Anticommuting sets for ten Majorana fermions with six couplings

The γᵢ are Hermitian, with γᵢγⱼ + γⱼγᵢ = 2δᵢⱼ, and act on 32 states, of both fermion parities. A string is a Hermitian product such as iγ₁γ₂, and squares to 1. Enclose the lowest eigenvalue E₀ of
  (a) H = −3γ₁γ₂γ₆γ₈ + 3γ₂γ₄γ₆γ₇ − 3γ₃γ₄γ₇γ₈ + γ₃γ₆γ₇γ₈ − γ₅γ₆γ₉γ₁₀ + 3γ₆γ₇γ₉γ₁₀
  (b) H = −2γ₁γ₂γ₆γ₈ + γ₂γ₄γ₆γ₇ + 2γ₃γ₄γ₇γ₈ − 2γ₃γ₆γ₇γ₈ − 2γ₅γ₆γ₉γ₁₀ + 3γ₆γ₇γ₉γ₁₀
  (c) H = γ₁γ₂γ₆γ₈ + γ₂γ₄γ₆γ₇ + γ₃γ₄γ₇γ₈ + 2γ₃γ₆γ₇γ₈ + γ₅γ₆γ₉γ₁₀ − γ₆γ₇γ₉γ₁₀

Bounds are rounded outwards (lower ones down, upper ones up). Percentages come from the rounded numbers as printed.

(a) Giving each term its own lowest eigenvalue, E₀ ≥ −14. These terms anticommute:
  γ₁γ₂γ₆γ₈ with γ₃γ₄γ₇γ₈, γ₅γ₆γ₉γ₁₀, γ₆γ₇γ₉γ₁₀
  γ₂γ₄γ₆γ₇ with γ₅γ₆γ₉γ₁₀
  γ₃γ₄γ₇γ₈ with γ₃γ₆γ₇γ₈, γ₆γ₇γ₉γ₁₀
  γ₃γ₆γ₇γ₈ with γ₅γ₆γ₉γ₁₀
  γ₅γ₆γ₉γ₁₀ with γ₆γ₇γ₉γ₁₀
A sum Σ aP of mutually anticommuting strings squares to Σ a², so it is at least −√(Σ a²). Splitting the terms into such groups,
  3γ₂γ₄γ₆γ₇ − γ₅γ₆γ₉γ₁₀ ≥ −√(9 + 1) = −√10
  −3γ₁γ₂γ₆γ₈ − 3γ₃γ₄γ₇γ₈ + 3γ₆γ₇γ₉γ₁₀ ≥ −√(9 + 9 + 9) = −3√3
  γ₃γ₆γ₇γ₈ ≥ −1
and E₀ ≥ −1 − 3√3 − √10 ≥ −9.3585.

Putting a = ⟨P⟩ gives Σ⟨P⟩² ≤ 1 on any such set. These inequalities can be added with weights, even where the sets overlap. The weighted sets
  2 × {γ₃γ₄γ₇γ₈, γ₃γ₆γ₇γ₈}
  5 × {γ₂γ₄γ₆γ₇, γ₅γ₆γ₉γ₁₀}
  8 × {γ₁γ₂γ₆γ₈, γ₃γ₄γ₇γ₈, γ₆γ₇γ₉γ₁₀}
add up to 8⟨γ₁γ₂γ₆γ₈⟩² + 5⟨γ₂γ₄γ₆γ₇⟩² + 10⟨γ₃γ₄γ₇γ₈⟩² + 2⟨γ₃γ₆γ₇γ₈⟩² + 5⟨γ₅γ₆γ₉γ₁₀⟩² + 8⟨γ₆γ₇γ₉γ₁₀⟩² ≤ 15. By Cauchy–Schwarz, with each squared coupling divided by its coefficient in that sum,
  ⟨H⟩² ≤ 15·(9/8 + 9/5 + 9/10 + 1/2 + 1/5 + 9/8) = 339/4,
so E₀ ≥ −√339/2 ≥ −9.2060.

For an upper bound, start from the uniform mixture with γ₂γ₄γ₆γ₇ = γ₃γ₆γ₇γ₈ = −1, γ₁γ₂γ₆γ₈ = 1. With c = cos θ and s = sin θ, U = exp(iθG/2) has U†PU = cP + i·sPG if P anticommutes with G. Apply U in turn for
  G = iγ₁γ₂γ₇γ₈γ₉γ₁₀, c₁ = 21/29, s₁ = −20/29
  G = iγ₄γ₆, c₂ = 15/17, s₂ = 8/17
Only products of the fixed strings have nonzero means in the starting state, so ⟨γ₁γ₂γ₆γ₈⟩ = c₁c₂ = 315/493, ⟨γ₂γ₄γ₆γ₇⟩ = −1, ⟨γ₃γ₄γ₇γ₈⟩ = s₂ = 8/17, ⟨γ₃γ₆γ₇γ₈⟩ = −c₂ = −15/17, ⟨γ₅γ₆γ₉γ₁₀⟩ = 0, ⟨γ₆γ₇γ₉γ₁₀⟩ = s₁c₂ = −300/493. This gives ⟨H⟩ = −3·(315/493) + 3·(−1) − 3·(8/17) − 15/17 + 3·(−300/493) = −4455/493 ≤ −9.0365.

Hence −9.2060 ≤ E₀ ≤ −9.0365, a gap of 1.9% of the trial energy's depth below the spectrum's mean (at 0). Numerically (uncertified) E₀ ≈ −9.1225, so the upper bound has 51% of the slack.

(b) Term by term, E₀ ≥ −12. Grouping the terms,
  −2γ₁γ₂γ₆γ₈ + 2γ₃γ₄γ₇γ₈ + 3γ₆γ₇γ₉γ₁₀ ≥ −√(4 + 4 + 9) = −√17
  −2γ₃γ₆γ₇γ₈ − 2γ₅γ₆γ₉γ₁₀ ≥ −√(4 + 4) = −2√2
  γ₂γ₄γ₆γ₇ ≥ −1
and E₀ ≥ −1 − 2√2 − √17 ≥ −7.9516.

The weighted sets
  6 × {γ₃γ₄γ₇γ₈, γ₃γ₆γ₇γ₈}
  3 × {γ₂γ₄γ₆γ₇, γ₅γ₆γ₉γ₁₀}
  4 × {γ₁γ₂γ₆γ₈, γ₃γ₄γ₇γ₈, γ₆γ₇γ₉γ₁₀}
  7 × {γ₁γ₂γ₆γ₈, γ₅γ₆γ₉γ₁₀, γ₆γ₇γ₉γ₁₀}
add up to 11⟨γ₁γ₂γ₆γ₈⟩² + 3⟨γ₂γ₄γ₆γ₇⟩² + 10⟨γ₃γ₄γ₇γ₈⟩² + 6⟨γ₃γ₆γ₇γ₈⟩² + 10⟨γ₅γ₆γ₉γ₁₀⟩² + 11⟨γ₆γ₇γ₉γ₁₀⟩² ≤ 20. By Cauchy–Schwarz,
  ⟨H⟩² ≤ 20·(4/11 + 1/3 + 4/10 + 4/6 + 4/10 + 9/11) = 656/11,
so E₀ ≥ −7.7225.

For an upper bound, start from the uniform mixture with γ₂γ₄γ₆γ₇ = γ₆γ₇γ₉γ₁₀ = −1, γ₃γ₆γ₇γ₈ = 1. Apply U in turn for
  G = iγ₁γ₂γ₇γ₈γ₉γ₁₀, c₁ = 4/5, s₁ = 3/5
  G = iγ₄γ₆, c₂ = 12/13, s₂ = 5/13
  G = iγ₂γ₄γ₅γ₇γ₉γ₁₀, c₃ = 24/25, s₃ = 7/25
Then ⟨γ₁γ₂γ₆γ₈⟩ = s₁c₂c₃ = 864/1625, ⟨γ₂γ₄γ₆γ₇⟩ = −c₃ = −24/25, ⟨γ₃γ₄γ₇γ₈⟩ = −s₂ = −5/13, ⟨γ₃γ₆γ₇γ₈⟩ = c₂c₃ = 288/325, ⟨γ₅γ₆γ₉γ₁₀⟩ = s₃ = 7/25, ⟨γ₆γ₇γ₉γ₁₀⟩ = −c₁c₂c₃ = −1152/1625. This gives ⟨H⟩ = −2·(864/1625) − 24/25 + 2·(−5/13) − 2·(288/325) − 2·(7/25) + 3·(−1152/1625) ≤ −7.2516.

Hence −7.7225 ≤ E₀ ≤ −7.2516, a gap of 6.5% of the trial energy's depth below the spectrum's mean (at 0). Numerically E₀ ≈ −7.4003, so the lower bound has 68% of the slack.

(c) Term by term, E₀ ≥ −7. Grouping the terms,
  γ₁γ₂γ₆γ₈ + γ₃γ₄γ₇γ₈ − γ₆γ₇γ₉γ₁₀ ≥ −√(1 + 1 + 1) = −√3
  2γ₃γ₆γ₇γ₈ + γ₅γ₆γ₉γ₁₀ ≥ −√(4 + 1) = −√5
  γ₂γ₄γ₆γ₇ ≥ −1
and E₀ ≥ −1 − √3 − √5 ≥ −4.9682.

The weighted sets
  4 × {γ₃γ₄γ₇γ₈, γ₃γ₆γ₇γ₈}
  2 × {γ₂γ₄γ₆γ₇, γ₅γ₆γ₉γ₁₀}
  3 × {γ₁γ₂γ₆γ₈, γ₅γ₆γ₉γ₁₀, γ₆γ₇γ₉γ₁₀}
add up to 3⟨γ₁γ₂γ₆γ₈⟩² + 2⟨γ₂γ₄γ₆γ₇⟩² + 4⟨γ₃γ₄γ₇γ₈⟩² + 4⟨γ₃γ₆γ₇γ₈⟩² + 5⟨γ₅γ₆γ₉γ₁₀⟩² + 3⟨γ₆γ₇γ₉γ₁₀⟩² ≤ 9. By Cauchy–Schwarz,
  ⟨H⟩² ≤ 9·(1/3 + 1/2 + 1/4 + 4/4 + 1/5 + 1/3) = 471/20,
so E₀ ≥ −4.8529.

For an upper bound, start from the uniform mixture with γ₂γ₄γ₆γ₇ = γ₁γ₂γ₆γ₈ = γ₃γ₆γ₇γ₈ = −1. Apply U in turn for
  G = iγ₁γ₂γ₇γ₈γ₉γ₁₀, c₁ = 21/29, s₁ = −20/29
  G = iγ₄γ₆, c₂ = 24/25, s₂ = −7/25
  G = iγ₂γ₄γ₅γ₇γ₉γ₁₀, c₃ = 40/41, s₃ = −9/41
Then ⟨γ₁γ₂γ₆γ₈⟩ = −c₁c₂c₃ = −4032/5945, ⟨γ₂γ₄γ₆γ₇⟩ = −c₃ = −40/41, ⟨γ₃γ₄γ₇γ₈⟩ = s₂ = −7/25, ⟨γ₃γ₆γ₇γ₈⟩ = −c₂c₃ = −192/205, ⟨γ₅γ₆γ₉γ₁₀⟩ = s₃ = −9/41, ⟨γ₆γ₇γ₉γ₁₀⟩ = −s₁c₂c₃ = 768/1189. This gives ⟨H⟩ = −4032/5945 − 40/41 − 7/25 + 2·(−192/205) − 9/41 − 768/1189 ≤ −4.6724.

Hence −4.8529 ≤ E₀ ≤ −4.6724, a gap of 3.9% of the trial energy's depth below the spectrum's mean (at 0). Numerically E₀ ≈ −4.6955, so the lower bound has 87% of the slack.